Raising a lower bound with T1 and T2 operators, a few at a time: the π electrons of nitric acid, with one electron removed

Nitric acid (HNO₃, SMILES O[N+](=O)[O-], with its heavy atoms numbered from the left). Bond lengths in Å: N–O3 1.19; N–O4 1.17. We keep 6 electrons in 4 localized RHF/6-31G* orbitals, and freeze the other 26. Filled in the mean field: 1 = π(N–O4), 2 = π(N–O3), 3 = p(O1). Empty: 4 = π*(O3–N–O4).

Let a_p and b_p remove an up and a down electron from orbital p, and E_pq = a_p†a_q + b_p†b_q. Then H = Σ h_pq E_pq + ½ Σ (pq|rs) (E_pq E_rs − δ_qr E_ps) is defined by these rounded integrals, with h_pq = h_qp and (pq|rs) = (qp|rs) = (rs|pq). Any others are set to zero. That can drop small repulsion integrals, apart from their mean field, which we add to h. With that and the rounding, this H is only a model of the active space. Energies are in millihartree.
h11 = −2447, h22 = −2431, h33 = −2434, h44 = −2181, h12 = −186, h13 = −75, h14 = 137, h23 = −69, h24 = 124, h34 = 31
(11|11) = 636, (11|22) = 331, (11|33) = 271, (11|44) = 498, (22|22) = 641, (22|33) = 267, (22|44) = 483, (33|33) = 749, (33|44) = 323, (44|44) = 549
(12|12) = 26, (13|13) = 5, (14|14) = 136, (23|23) = 4, (24|24) = 128, (34|34) = 28
(11|13) = −10, (11|14) = 92, (11|23) = 17, (11|24) = −96, (11|34) = −41, (22|12) = 3, (22|13) = 16, (22|14) = −92, (22|23) = −11, (22|24) = 102, (22|34) = −39, (33|12) = 24, (33|13) = −3, (33|14) = −44, (33|23) = −4, (33|24) = −41, (33|34) = 89, (44|12) = 29, (44|13) = 11, (44|14) = −46, (44|23) = 11, (44|24) = −49, (44|34) = −42
(12|13) = 8, (12|14) = −44, (12|23) = 6, (12|24) = −37, (12|34) = −3, (13|14) = −22, (13|24) = −2, (13|34) = −4, (14|23) = −2, (14|34) = 3, (23|24) = −20, (23|34) = −5, (24|34) = 4

Here we take one electron away, and keep the same orbitals and geometry.

E₀ is the lowest energy of this finite-basis H for 5 electrons with total spin 1/2. ⟨H⟩ is linear in the moments γ_pq = ⟨E_pq⟩ and Γ(pq|rs) = ⟨E_pq E_rs⟩ − δ_qr γ_ps, the spin-free one- and two-electron reduced density matrices (RDMs). As H is real, we can take the state to be real, with γ_pq = γ_qp and Γ(pq|rs) = Γ(rs|pq) = Γ(qp|sr). Minimizing ⟨H⟩ over all values of the moments that meet a chosen set of necessary conditions is a semidefinite program, and gives a lower bound (the variational 2-RDM method, or bootstrap).

Our operators are the excitations E_pq, the triplet excitations M_pq = √6 b_p†a_q, the singlet pairs S_pq = b_q a_p + b_p a_q, the triplet pairs T_pq = √6 a_q a_p, the hole pairs S† and T†, and c_p = √2 a_p and c†. The square roots only clear fractions. Averaging a state over all directions of its spin leaves γ and Γ unchanged, so we always do so, for trial states too. Then γ and Γ determine the averages of our operators' products, through ⟨a_p†a_q⟩ = γ_pq/2, ⟨a_p†b_r†b_s a_q⟩ = [2Γ(pq|rs) + Γ(ps|rq)]/6 and ⟨a_p†a_r†a_s a_q⟩ = [Γ(pq|rs) − Γ(ps|rq)]/6, and the same with a and b exchanged.

The N-representability conditions that we impose are:
- Sum rules, two for the number of electrons and one for the total spin: Σ γ_pp = 5, Σ_r Γ(pq|rr) = 4γ_pq and Σ Γ(pq|qp) = −4.
- The square O†O has ⟨O†O⟩ ≥ 0 for every real combination O of the operators in a chosen basis, so that their moment matrix ⟨A†B⟩ is positive semidefinite. It has a block for each type of operator, and the constant 1 counts as type E. Complete blocks give the P (S, T), Q (S†, T†) and G (E, M) conditions.

For a cubic operator O, the three-body terms cancel in the anticommutator {O†, O} = O†O + OO†, which we take as its square. So ⟨{O†, O}⟩ ≥ 0 is one more condition on the same moments (Erdahl). Cubic operators in the basis get blocks of their own, with entries ⟨{A†, B}⟩. The blocks Ec and Ma hold the products E_pq c_r (spin 1/2) and M_pq a_r (spin 3/2), and if complete they give the T2 condition. Sc and Ta hold S_pq c_r (spin 1/2) and T_pq a_r (spin 3/2), and give T1. Not all are independent, as S_pq c_r + S_qr c_p + S_rp c_q = 0. As in the T2′ condition, block Ec can also take linear operators L′ and L″, through ⟨(O + L′)†(O + L′) + (O + L″)(O + L″)†⟩ ≥ 0.

This H is small enough to diagonalize, so we do that first. To make a trial state, we take the main kets of the exact lowest state, and optimize and round their amplitudes. This trial state, which we don't normalize, gives an upper bound. In its kets, pq creates the singlet pair a_p†b_q† + a_q†b_p†, pp creates a_p†b_p†, and a lone p creates a_p†.
ψ = 500|11 33 2⟩ − 475|22 33 1⟩ + 111|11 33 4⟩ − 111|22 33 4⟩ − 82|33 44 2⟩ + 75|33 44 1⟩ + 65|11 23 4⟩ − 65|13 22 4⟩ + 46|24 33 1⟩ − 37|14 33 2⟩ − 21|13 44 2⟩ + 20|11 24 3⟩ − 19|11 44 2⟩ − 19|14 22 3⟩ + 18|22 44 1⟩ − 10|12 44 3⟩ + 7|22 44 3⟩ − 6|11 44 3⟩
Its energy is U ≈ −8771.089, and its correlation energy, counted from the determinant of its most occupied natural orbitals, is 71. The orbitals hold 1.47, 1.42, 1.97 and 0.14 electrons. By the gap we mean U minus the lower bound, and by a gain or loss a rise or fall of the lower bound. We also use E₀ to judge our progress and decide when to stop.

We start with every linear and quadratic operator in the basis. The bound is then −8773.567.

At each step we look for single operators or small groups that would rule out the current minimizer, and shortlist them, mainly by cheap estimates that use ψ. We try each candidate by solving again, and keep the one that raises the bound most per operator. Those that we show or work through are picked afterwards: the winner, and a sample that favours large gains and violations. Choices are made before rounding, and ties or very near ties are broken arbitrarily. Gains, losses and computed bounds follow from the rounded gaps, so a very small gain or loss shows as zero. Moments, matrix entries, weights and other diagnostics are each rounded from unrounded values, so they can disagree in the last digits, or show as zero when small. Numbers are computed in floating point unless they are called proved. Proved bounds are rounded outwards, and the windows between them come from the printed numbers, as do percentages. By the minimizer we mean the optimal moments, taken near their analytic centre if they aren't unique.

The dual solution is a certificate: it writes ⟨H⟩ as the bound plus nonnegative terms, such as weighted squares. A term's slack is its value in ψ, so the slacks add up to the gap and show where the bound, or ψ, falls short. In a tight certificate, an operator's square can therefore have a large weight only if the operator nearly annihilates ψ. A certificate's split into squares isn't unique, so squares that we quote in different places can come from different splits.

Step 1. The gap is 2.478. We try 7 candidates, and show 6.
Slack in each block or other part of the certificate, leaving out any that rounds to zero: E 0.84, M 0.72, S 0.16, S† 0.72, T† 0.04.
Terms with most slack, taking at most one from each block: the square of E24 − 0.98 E14 − 0.7 E11 + 0.69 E22 + … with weight 74 has 0.7; the square of M14 + 0.96 M24 + 0.87 M34 − 0.26 M31 + … with weight 24 has 0.7; the square of S11† − 0.83 S22† + 0.5 S13† − 0.41 S23† + … with weight 32 has 0.40.
Gains from some candidates: S11c2, S11c4, S24c1 and S44c1 → 0.202; S11c2, S13c2, S14c2, S22c4 and S44c1 → 0.403; S11c3, S12c3, S12c4, S22c3 and S44c3 → 0.007; S11c3, S12c3, S22c3 and S44c3 → 0.002; S11c4, S22c1, S22c4, S24c1 and S44c2 → 0.310; S11c4, S22c1, S24c1 and S44c2 → 0.263.
A larger group can help where its members can't. So when progress is slow, we may also add many of a block's operators at once, and repeatedly drop those that the certificate needs least. Of the groups along the way that are small enough for one step (never over 14) and keep over 15% of the gain that the pruning starts with, we take the one that gains most per operator. Blocks that are hardly violated or lack fewer than four operators are left out. A dash means that the operators added gain too little to be worth pruning, or that pruning left no such group. In block Ec the pruning starts from only 64 of the missing operators.
block | lowest eigenvalue if complete | missing operators | gain from all | group left by pruning | its gain | per operator
Ec | −0.024 | 72 | 2.468 | – | – | –
Ma | −0.021 | 24 | 0.769 | M11a2, M11a4, M21a2, M22a4, M32a4, M41a2, M41a3, M41a4, M42a3, M42a4 | 0.634 | 0.063
Sc | −0.034 | 24 | 1.520 | S11c4, S14c2, S22c1, S22c4, S23c1, S24c1, S44c2 | 0.854 | 0.122
Ta | −0.000026 | 4 | 0.000 | – | – | –
We keep S11c4, S14c2, S22c1, S22c4, S23c1, S24c1 and S44c2.

If a square averages to −v at the minimizer, forcing it up to zero should raise the bound by about kv²/2, where k is its stiffness. A new operator often gains more than that, since it allows other squares too. One extra solve gives the stiffness of every square: 1/k = gᵀ(∇²Φ)⁻¹g, where g is the gradient of that average with respect to the independent moments, and Φ = −μ Σ log det is the interior-point solver's barrier, summed over the blocks and scalar inequalities, at the central path's point with μ = gap/200.

Step 2. The gap is 1.624. We try 22 candidates, and show 8.
Terms with most slack: the square of M14 + 0.91 M34 + 0.87 M24 − 0.3 M32 + … with weight 26 has 0.45; the square of S11† − 0.87 S22† + 0.5 S14† + 0.32 S13† + … with weight 39 has 0.40; the square of S14c2 − 0.96 S24c1 − 0.81 S11c4 + 0.62 S22c4 + … with weight 16 has 0.30.
add | lowest eigenvector of the enlarged matrix | eigenvalue −v | eigenvector's square in ψ | k | kv²/2 | gain
S11c2 | 0.6 S14c2 − 0.4 S24c1 − 0.4 S11c4 + 0.3 S11c2 + … | −0.0076 | 0.0047 | 820 | 0.024 | 0.045
S11c2, S11c3, S44c1 | 0.6 S14c2 − 0.5 S24c1 + 0.4 S11c2 + 0.3 S22c4 + … | −0.012 | 0.0032 | 1800 | 0.13 | 0.163
S11c2, S34c1, S44c1 | 0.5 S11c4 − 0.5 S14c2 − 0.4 S11c2 − 0.4 S44c1 + … | −0.013 | 0.0037 | 1800 | 0.15 | 0.138
S13c2 | 0.6 S24c1 − 0.5 S14c2 + 0.4 S11c4 + 0.03 S13c2 + … | −0.00073 | 0.0046 | 49000 | 0.013 | 0.024
S14c3 | 0.6 S14c2 − 0.5 S24c1 − 0.4 S11c4 − 0.08 S14c3 + … | −0.00032 | 0.0046 | 93000 | 0.005 | 0.010
S33c2 | 0.5 S14c2 − 0.5 S24c1 − 0.4 S11c4 − 0.018 S33c2 + … | −0.0017 | 0.0046 | 63000 | 0.091 | 0.080
S34c1 | 0.5 S14c2 − 0.5 S11c4 − 0.4 S24c1 − 0.1 S34c1 + … | −0.00060 | 0.0052 | 38000 | 0.007 | 0.017
S44c3 | 0.6 S24c1 − 0.5 S14c2 + 0.4 S11c4 + 0.09 S44c3 + … | −0.00086 | 0.0048 | 38000 | 0.014 | 0.027
We keep S33c2, which takes three electrons from π(N–O3) and p(O1). The new certificate has S33c2 in the square of S14c2 − 0.97 S24c1 − 0.85 S11c4 − 0.03 S33c2 + …, with weight 16, and its cross terms with S33c2 supply −5.3 of the coefficient −8 of Γ(13|43) in ⟨H⟩.

Step 3. The gap is 1.544. We try 21 candidates, and show 7.
The minimizer has Γ(11|22) = 1.852 (1.842 in ψ) and Γ(22|22) = 0.918 (0.911 in ψ). For A = M11a2, B = M21a2, C = M41a2 and D = M11a4,
⟨{A†, A}⟩ = 3γ11 − 3Γ(11|11) − Γ(11|22) − 2Γ(12|21) = 1.3994
⟨{A†, B}⟩ = 3γ12 − 3Γ(11|12) − 3Γ(12|22) = −1.4038, ⟨{B†, B}⟩ = 3γ22 − Γ(11|22) − 2Γ(12|21) − 3Γ(22|22) = 1.5391
⟨{A†, C}⟩ = 3γ14 − 3Γ(11|14) − Γ(12|24) − 2Γ(14|22) = 0.2824, ⟨{B†, C}⟩ = 3γ24 − 2Γ(11|24) − Γ(12|41) − 3Γ(22|24) = 0.2581, ⟨{C†, C}⟩ = 3γ44 + Γ(11|22) − 2Γ(11|44) − Γ(12|21) − Γ(14|41) − 2Γ(22|44) − Γ(24|42) = 2.787
⟨{A†, D}⟩ = −Γ(11|24) − 2Γ(12|41) = 0.1185, ⟨{B†, D}⟩ = −2Γ(12|24) − Γ(14|22) = 0.1501, ⟨{C†, D}⟩ = −3Γ(14|24) = 0.452, ⟨{D†, D}⟩ = 3γ11 − 3Γ(11|11) − Γ(11|44) − 2Γ(14|41) = 1.36
So O = A + 0.95B − 0.17C − 0.14D has ⟨{O†, O}⟩ = −0.0026, against 0.030 in ψ.
Adding M11a2, M11a4, M21a2 and M41a2 would give the enlarged matrix the lowest eigenvalue −0.0013, whose eigenvector's square has stiffness 1500, which suggests a gain of 0.001. They gain 0.002.
Other candidates:
add | eigenvector | −v | in ψ | k | kv²/2 | gain
S11c2 | 0.6 S14c2 − 0.4 S24c1 − 0.4 S11c4 + 0.4 S11c2 + … | −0.0092 | 0.0038 | 690 | 0.029 | 0.051
S11c2, S11c3, S34c1, S44c1 | 0.5 S14c2 + 0.4 S44c1 + 0.4 S11c2 − 0.4 S11c4 + … | −0.017 | 0.0018 | 1900 | 0.27 | 0.350
S11c2, S34c1, S44c1 | 0.5 S11c4 − 0.5 S14c2 − 0.4 S11c2 − 0.4 S44c1 + … | −0.014 | 0.0036 | 1700 | 0.17 | 0.203
S34c1 | 0.6 S11c4 − 0.5 S14c2 + 0.4 S24c1 + 0.2 S34c1 + … | −0.0018 | 0.0039 | 13000 | 0.021 | 0.048
S44c3 | 0.6 S24c1 − 0.5 S14c2 + 0.4 S11c4 + 0.1 S44c3 + … | −0.0013 | 0.0035 | 27000 | 0.023 | 0.043
T12a3, T12a4, T13a4, T23a4 | T12a4 + 0.1 T12a3 + 0.08 T23a4 − 0.08 T13a4 | −0.00073 | 0.0042 | 7500 | 0.002 | 0.003
We keep S11c2, S11c3, S34c1 and S44c1.

Step 4. The gap is 1.194. We try 18 candidates, and show 8.
Slack by part: E 0.11, M 0.37, S† 0.47, Sc 0.24.
Terms with most slack: the square of M14 + 0.96 M24 + 0.93 M34 − 0.33 M32 + … with weight 23 has 0.37; the square of S11† − 0.82 S22† + 0.38 S14† − 0.36 S24† + … with weight 37 has 0.36; the square of S24c1 + 0.88 S11c4 − 0.81 S14c2 − 0.64 S22c4 + … with weight 19 has 0.19.
add | eigenvector | −v | in ψ | k | kv²/2 | gain
S12c3 | 0.5 S11c4 − 0.5 S22c4 − 0.4 S14c2 − 0.06 S12c3 + … | −0.0010 | 0.0033 | 38000 | 0.019 | 0.043
S13c2, S34c2 | 0.6 S22c4 − 0.4 S11c4 − 0.4 S24c1 − 0.3 S44c2 + … | −0.0028 | 0.0026 | 9000 | 0.035 | 0.110
S13c4 | 0.5 S11c4 − 0.5 S22c4 − 0.4 S14c2 + 0.2 S13c4 + … | −0.0010 | 0.0028 | 44000 | 0.022 | 0.043
S14c3 | 0.5 S11c4 − 0.5 S22c4 − 0.4 S14c2 − 0.2 S14c3 + … | −0.0011 | 0.0031 | 34000 | 0.021 | 0.043
S22c3, S34c2 | 0.6 S22c4 − 0.4 S24c1 − 0.4 S11c4 − 0.3 S44c2 + … | −0.0027 | 0.0025 | 9200 | 0.034 | 0.106
S24c3 | 0.5 S11c4 − 0.5 S22c4 − 0.4 S14c2 + 0.2 S24c3 + … | −0.0016 | 0.0031 | 25000 | 0.032 | 0.063
S24c3, S34c2 | 0.6 S22c4 − 0.4 S11c4 − 0.4 S44c2 − 0.4 S24c1 + … | −0.0028 | 0.0023 | 14000 | 0.055 | 0.121
S34c2 | 0.5 S24c1 − 0.5 S22c4 + 0.5 S44c2 − 0.2 S34c2 + … | −0.0015 | 0.0025 | 22000 | 0.025 | 0.049
We keep S24c3, which takes three electrons from π(N–O3), p(O1) and π*(O3–N–O4). The new certificate has S24c3 in the square of S11c4 + 0.95 S24c1 − 0.8 S14c2 + 0.25 S24c3 + …, with weight 19, and its cross terms with S24c3 supply −25 of the coefficient −150 of γ13 in ⟨H⟩.

Step 5. The gap is 1.131. We try 14 candidates, and show 8.
add | eigenvector | −v | in ψ | k | kv²/2 | gain
S12c3 | 0.6 S44c1 + 0.6 S44c2 + 0.3 S11c2 + 0.06 S12c3 + … | −0.00031 | 0.0013 | 70000 | 0.003 | 0.009
S13c2 | 0.6 S44c1 + 0.6 S44c2 + 0.3 S11c2 − 0.06 S13c2 + … | −0.00031 | 0.0013 | 70000 | 0.003 | 0.009
S14c3 | 0.5 S11c4 + 0.4 S24c1 − 0.4 S22c4 − 0.2 S14c3 + … | −0.00038 | 0.0024 | 110000 | 0.008 | 0.015
S23c4 | 0.5 S22c4 − 0.4 S24c1 − 0.4 S44c2 − 0.2 S23c4 + … | −0.0015 | 0.0018 | 26000 | 0.029 | 0.058
S33c1 | 0.6 S44c1 + 0.5 S44c2 − 0.3 S24c1 + 0.03 S33c1 + … | −0.0018 | 0.0013 | 13000 | 0.021 | 0.036
S33c1, S33c4, S34c2 | 0.5 S22c4 − 0.5 S24c1 − 0.3 S11c4 − 0.3 S24c3 + … | −0.0027 | 0.0016 | 6000 | 0.022 | 0.117
S34c2 | 0.5 S22c4 − 0.4 S24c1 − 0.4 S44c2 + 0.3 S34c2 + … | −0.0017 | 0.0020 | 18000 | 0.026 | 0.058
S44c3 | 0.6 S44c2 + 0.4 S44c1 + 0.4 S24c1 − 0.1 S44c3 + … | −0.00019 | 0.0019 | 33000 | 0.001 | 0.003
We keep S23c4, which takes three electrons from π(N–O3), p(O1) and π*(O3–N–O4).

Step 6. The gap is 1.073. We try 11 candidates, and show 5.
add | eigenvector | −v | in ψ | k | kv²/2 | gain
S12c3 | 0.6 S44c1 + 0.4 S44c2 − 0.3 S11c4 + 0.07 S12c3 + … | −0.00035 | 0.0016 | 71000 | 0.004 | 0.011
S13c2 | 0.6 S44c1 + 0.4 S44c2 − 0.3 S11c4 − 0.07 S13c2 + … | −0.00035 | 0.0016 | 70000 | 0.004 | 0.011
S13c4 | 0.5 S11c4 + 0.5 S24c1 − 0.4 S22c4 + 0.2 S13c4 + … | −0.00067 | 0.0016 | 66000 | 0.015 | 0.026
S22c3, S33c1, S44c3 | 0.6 S44c1 + 0.5 S44c3 + 0.5 S44c2 − 0.2 S11c4 + … | −0.0030 | 0.0010 | 5100 | 0.023 | 0.057
S33c1 | 0.7 S44c1 + 0.6 S44c2 + 0.2 S11c2 + 0.04 S33c1 + … | −0.0020 | 0.0011 | 13000 | 0.026 | 0.049
We keep S33c1, which takes three electrons from π(N–O4) and p(O1).

Step 7. The gap is 1.024. We try 11 candidates, and show 7.
add | eigenvector | −v | in ψ | k | kv²/2 | gain
S12c3 | 0.5 S44c1 + 0.4 S22c4 − 0.4 S11c4 + 0.06 S12c3 + … | −0.00021 | 0.0017 | 110000 | 0.002 | 0.007
S13c4 | 0.5 S11c4 + 0.5 S24c1 − 0.5 S22c4 + 0.2 S13c4 + … | −0.00087 | 0.0017 | 51000 | 0.019 | 0.033
S13c4, S44c3 | 0.5 S11c4 + 0.5 S24c1 + 0.4 S34c1 − 0.3 S22c4 + … | −0.0013 | 0.0012 | 17000 | 0.014 | 0.036
S14c3 | 0.5 S11c4 + 0.5 S24c1 − 0.5 S22c4 − 0.2 S14c3 + … | −0.0010 | 0.0018 | 40000 | 0.020 | 0.033
S14c3, S44c3 | 0.5 S11c4 + 0.5 S24c1 − 0.3 S22c4 − 0.3 S14c3 + … | −0.0015 | 0.0014 | 11000 | 0.012 | 0.036
S22c3 | 0.6 S44c1 − 0.4 S11c4 + 0.3 S14c2 + 0.024 S22c3 + … | −0.00012 | 0.0015 | 150000 | 0.001 | 0.004
S33c4 | 0.6 S24c1 + 0.5 S11c4 − 0.4 S22c4 + 0.03 S33c4 + … | −0.00024 | 0.0015 | 150000 | 0.004 | 0.010
We keep S13c4, which takes three electrons from π(N–O4), p(O1) and π*(O3–N–O4).

Step 8. The gap is 0.991. We try 10 candidates, and show 6.
add | eigenvector | −v | in ψ | k | kv²/2 | gain
M11a2, M11a4, M21a2, M21a4, M41a2 | 0.7 M21a2 + 0.7 M11a2 − 0.1 M41a2 − 0.1 M21a4 + … | −0.012 | 0.0023 | 2300 | 0.17 | 0.147
S12c3, S22c3, S44c3 | 0.5 S44c2 + 0.4 S44c3 + 0.4 S44c1 − 0.3 S22c4 + … | −0.0012 | 0.00083 | 8000 | 0.006 | 0.032
S13c2 | 0.6 S44c2 + 0.4 S44c1 + 0.3 S22c1 − 0.1 S13c2 + … | −0.00043 | 0.00092 | 80000 | 0.007 | 0.017
S22c3 | 0.5 S44c2 − 0.4 S22c4 + 0.3 S24c3 + 0.06 S22c3 + … | −0.00063 | 0.0010 | 60000 | 0.012 | 0.026
S22c3, S33c4, S44c3 | 0.6 S44c3 + 0.5 S44c2 + 0.4 S44c1 + 0.3 S34c1 + … | −0.0014 | 0.00049 | 4500 | 0.004 | 0.029
S22c3, S44c3 | 0.5 S44c2 + 0.5 S44c1 + 0.4 S44c3 − 0.3 S22c4 + … | −0.0011 | 0.00080 | 6900 | 0.004 | 0.028
We keep M11a2, M11a4, M21a2, M21a4 and M41a2. The new certificate has M41a2 in the square of M21a2 + 0.99 M11a2 − 0.15 M41a2 − 0.14 M21a4 + …, with weight 12.

Step 9. The gap is 0.844. We try 24 candidates, and show 8.
Slack by part: E 0.05, M 0.13, S 0.06, S† 0.35, Ma 0.06, Sc 0.19.
Terms with most slack: the square of S11† − 0.94 S22† − 0.86 S23† + 0.83 S13† + … with weight 14 has 0.26; the square of S11c4 − 0.94 S22c4 + 0.75 S24c1 + 0.53 S34c1 + … with weight 24 has 0.16.
add | eigenvector | −v | in ψ | k | kv²/2 | gain
M12a4 | 0.7 M11a2 + 0.7 M21a2 − 0.1 M41a2 + 0.06 M12a4 + … | −0.00061 | 0.0018 | 71000 | 0.013 | 0.014
M12a4, M22a4, M41a4 | 0.7 M11a2 + 0.7 M21a2 − 0.1 M41a2 − 0.06 M21a4 + … | −0.0010 | 0.0016 | 52000 | 0.026 | 0.023
M22a4 | 0.7 M11a2 + 0.7 M21a2 − 0.1 M41a2 + 0.05 M22a4 + … | −0.00042 | 0.0019 | 77000 | 0.007 | 0.009
M41a4 | 0.7 M21a2 + 0.7 M11a2 − 0.1 M11a4 + 0.05 M41a4 + … | −0.00026 | 0.0022 | 110000 | 0.004 | 0.006
S22c3 | 0.4 S22c4 − 0.4 S44c2 − 0.4 S24c3 − 0.05 S22c3 + … | −0.00032 | 0.0011 | 61000 | 0.003 | 0.008
S22c3, S33c4, S44c3 | 0.5 S44c3 + 0.5 S44c1 + 0.5 S44c2 + 0.2 S22c1 + … | −0.0037 | 0.00064 | 9300 | 0.064 | 0.138
S22c3, S44c3 | 0.6 S44c1 + 0.5 S44c2 + 0.5 S44c3 + 0.3 S22c1 + … | −0.0032 | 0.00089 | 8600 | 0.044 | 0.081
S44c3 | 0.5 S44c1 + 0.5 S44c2 + 0.3 S14c2 + 0.3 S44c3 + … | −0.0017 | 0.0010 | 14000 | 0.020 | 0.040
We keep S22c3, S33c4 and S44c3. To see why S44c3 and S22c3 go together, note that S44c3|33 44 1⟩ = S22c3|22 33 1⟩. These kets have amplitudes 75 and −475 in ψ, so they cancel in S44c3 + 0.16 S22c3. Its square averages to 0.11 in ψ, against 0.19 for S44c3 alone.

Step 10. The gap is 0.706. We try 22 candidates, and show 7.
add | eigenvector | −v | in ψ | k | kv²/2 | gain
M12a4 | 0.7 M11a2 + 0.7 M21a2 − 0.1 M41a2 + 0.06 M12a4 + … | −0.00062 | 0.0018 | 120000 | 0.023 | 0.019
M22a4 | 0.7 M11a2 + 0.7 M21a2 − 0.1 M41a2 + 0.05 M22a4 + … | −0.00040 | 0.0018 | 150000 | 0.012 | 0.012
M22a4, M32a4, M41a4, M42a4 | 0.7 M11a2 + 0.7 M21a2 − 0.1 M11a4 − 0.1 M41a2 + … | −0.00079 | 0.0019 | 140000 | 0.044 | 0.025
M32a4, M41a3, M41a4, M42a3, M42a4 | 0.7 M42a4 − 0.6 M41a4 − 0.2 M21a2 − 0.2 M11a2 + … | −0.0053 | 0.0031 | 8500 | 0.12 | 0.164
M41a4 | 0.7 M21a2 + 0.7 M11a2 − 0.1 M11a4 + 0.05 M41a4 + … | −0.00026 | 0.0022 | 250000 | 0.008 | 0.008
S12c3 | 0.5 S22c4 − 0.4 S11c4 − 0.4 S24c3 + 0.2 S12c3 + … | −0.00061 | 0.0014 | 49000 | 0.009 | 0.024
S13c2 | 0.5 S22c4 − 0.4 S11c4 − 0.4 S24c3 − 0.2 S13c2 + … | −0.00061 | 0.0014 | 50000 | 0.009 | 0.024
We keep M32a4, M41a3, M41a4, M42a3 and M42a4.

Step 11. The gap is 0.542. We try 17 candidates, and show 6.
Terms with most slack: the square of M42a4 − 0.98 M41a4 − 0.86 M21a2 − 0.84 M11a2 + … with weight 15 has 0.17; the square of S11c4 − 0.96 S22c4 + 0.71 S24c3 + 0.67 S34c1 + … with weight 27 has 0.16; the square of M34 + 0.47 M14 + 0.45 M24 − 0.08 M32 + … with weight 41 has 0.08.
add | eigenvector | −v | in ψ | k | kv²/2 | gain
M12a4 | 0.5 M11a2 + 0.5 M21a2 − 0.5 M42a4 + 0.08 M12a4 + … | −0.0010 | 0.0022 | 130000 | 0.065 | 0.047
M22a4 | 0.5 M42a4 − 0.5 M41a4 − 0.4 M11a2 − 0.08 M22a4 + … | −0.0010 | 0.0023 | 240000 | 0.12 | 0.049
M31a4 | 0.7 M41a4 − 0.7 M42a4 + 0.2 M21a2 + 0.09 M31a4 + … | −0.0014 | 0.0012 | 68000 | 0.067 | 0.056
M32a3 | 0.6 M21a2 + 0.5 M11a2 + 0.4 M41a4 − 0.1 M32a3 + … | −0.00022 | 0.0029 | 110000 | 0.003 | 0.006
S12c3 | 0.6 S22c4 − 0.4 S24c3 − 0.3 S11c4 + 0.2 S12c3 + … | −0.00044 | 0.0012 | 31000 | 0.003 | 0.008
S13c2 | 0.6 S22c4 − 0.4 S24c3 − 0.3 S11c4 − 0.2 S13c2 + … | −0.00044 | 0.0013 | 33000 | 0.003 | 0.008
We keep M31a4, which takes two electrons from π(N–O4) and π*(O3–N–O4) and puts one into p(O1).

Step 12. The gap is 0.486. We try 18 candidates, and show 8.
add | eigenvector | −v | in ψ | k | kv²/2 | gain
M12a4 | 0.5 M11a2 + 0.5 M21a2 + 0.5 M41a4 + 0.08 M12a4 + … | −0.00088 | 0.0014 | 140000 | 0.054 | 0.041
M12a4, M21a3, M32a3 | 0.6 M11a2 + 0.6 M21a2 − 0.3 M42a4 + 0.3 M41a4 + … | −0.0016 | 0.0011 | 35000 | 0.045 | 0.058
M12a4, M22a4 | 0.5 M42a4 − 0.5 M11a2 − 0.5 M41a4 − 0.5 M21a2 + … | −0.0014 | 0.00090 | 100000 | 0.10 | 0.067
M22a4 | 0.6 M42a4 − 0.5 M41a4 − 0.4 M21a2 − 0.08 M22a4 + … | −0.00080 | 0.0012 | 330000 | 0.11 | 0.041
M23a4 | 0.5 M41a4 − 0.5 M42a4 + 0.4 M21a2 − 0.04 M23a4 + … | −0.00016 | 0.0019 | 820000 | 0.010 | 0.009
M32a3 | 0.6 M21a2 + 0.6 M11a2 + 0.4 M41a4 − 0.1 M32a3 + … | −0.00025 | 0.0023 | 69000 | 0.002 | 0.006
S12c3 | 0.6 S22c4 − 0.4 S24c3 − 0.3 S11c4 + 0.3 S12c3 + … | −0.00064 | 0.0012 | 26000 | 0.005 | 0.013
S13c2 | 0.6 S22c4 − 0.4 S24c3 − 0.3 S11c4 − 0.3 S13c2 + … | −0.00062 | 0.0012 | 29000 | 0.006 | 0.013
We keep M12a4, which takes two electrons from π(N–O3) and π*(O3–N–O4) and puts one into π(N–O4). The new certificate has M12a4 in the square of M41a4 − 0.99 M42a4 + 0.79 M11a2 − 0.12 M42a3 + 0.12 M12a4 + …, with weight 16, and its cross terms with M12a4 supply 1.5 of the coefficient 6 of Γ(14|34) in ⟨H⟩.

At step 7 we also tried adding many operators at once and pruning them, but got no better small group. With 31 operators added, the bound is −8771.534 and the gap is 0.445. We stop here to keep the program small.

To judge what completing one block would gain, we can add up kv²/2 over the negative eigenvectors that it would have at the last minimizer:
block | lowest eigenvalue | Σ kv²/2 | gain
Ec | −0.0046 | 0.52 | 0.435
Ma | −0.0012 | 0.015 | 0.058
Sc | −0.00089 | 0.007 | 0.016
Ta | 0.0040 | 0 | 0.000
Completing every cubic block would leave a gap of 0.010.

To see which of the first 11 choices still matter, we take each out of the final basis in turn:
operators | gain when added | loss if removed now
S11c4, S14c2, S22c1, S22c4, S23c1, S24c1, S44c2 | 0.854 | 1.147
S33c2 | 0.080 | 0.141
S11c2, S11c3, S34c1, S44c1 | 0.350 | 0.475
S24c3 | 0.063 | 0.121
S23c4 | 0.058 | 0.099
S33c1 | 0.049 | 0.145
S13c4 | 0.033 | 0.105
M11a2, M11a4, M21a2, M21a4, M41a2 | 0.147 | 0.517
S22c3, S33c4, S44c3 | 0.138 | 0.193
M32a4, M41a3, M41a4, M42a3, M42a4 | 0.164 | 0.240
M31a4 | 0.056 | 0.050

The sum-of-squares certificate for the conditions that we chose, rounded to rational numbers and verified in exact arithmetic, proves E₀ ≥ −8771.534. These are some of its main squares:
weight | operator | slack
115 | E14 + 0.93 E24 + 0.37 E34 − 0.16 E44 + … | 0.054
78 | S12† − 0.7 S24† − 0.7 S14† + 0.22 S23† + … | 0.001
26 | S11c4 − 0.9 S22c4 + 0.72 S24c1 + 0.64 S24c3 + … | 0.150
16 | S44c2 + 0.97 S44c1 + 0.9 S44c3 + 0.56 S34c1 + … | 0.036
16 | M41a4 − 0.99 M42a4 + 0.79 M11a2 + 0.79 M21a2 + … | 0.063
5.0 | S24c3 − 0.94 S34c1 − 0.82 S13c4 − 0.76 S44c3 + … | 0.004
The operator S24† + S14† puts an electron into the combination of orbitals φ2 + φ1 (where φ_p is orbital p), which already holds 1.89 electrons. So its square averages to only 0.0019 in ψ, against 0.52 for S24† alone.
Since S44c3 takes an electron from the nearly empty π*(O3–N–O4), and its adjoint puts an electron into the nearly full p(O1), both nearly annihilate ψ, and its square averages to only 0.19 there.
Note that M11a2|22 33 1⟩ = M21a2|11 33 2⟩. These kets have amplitudes −475 and 500 in ψ, so they cancel in M11a2 + 0.95 M21a2. Its square averages to 0.16 in ψ, against 1.4 for M11a2 alone.

With the trial state, we have proved −8771.534 ≤ E₀ ≤ −8771.088, a window of 0.446, or 0.63% of ψ's correlation energy. Our earlier diagonalization gave E₀ ≈ −8771.099, so the lower bound is off by 0.435 and the upper by 0.011.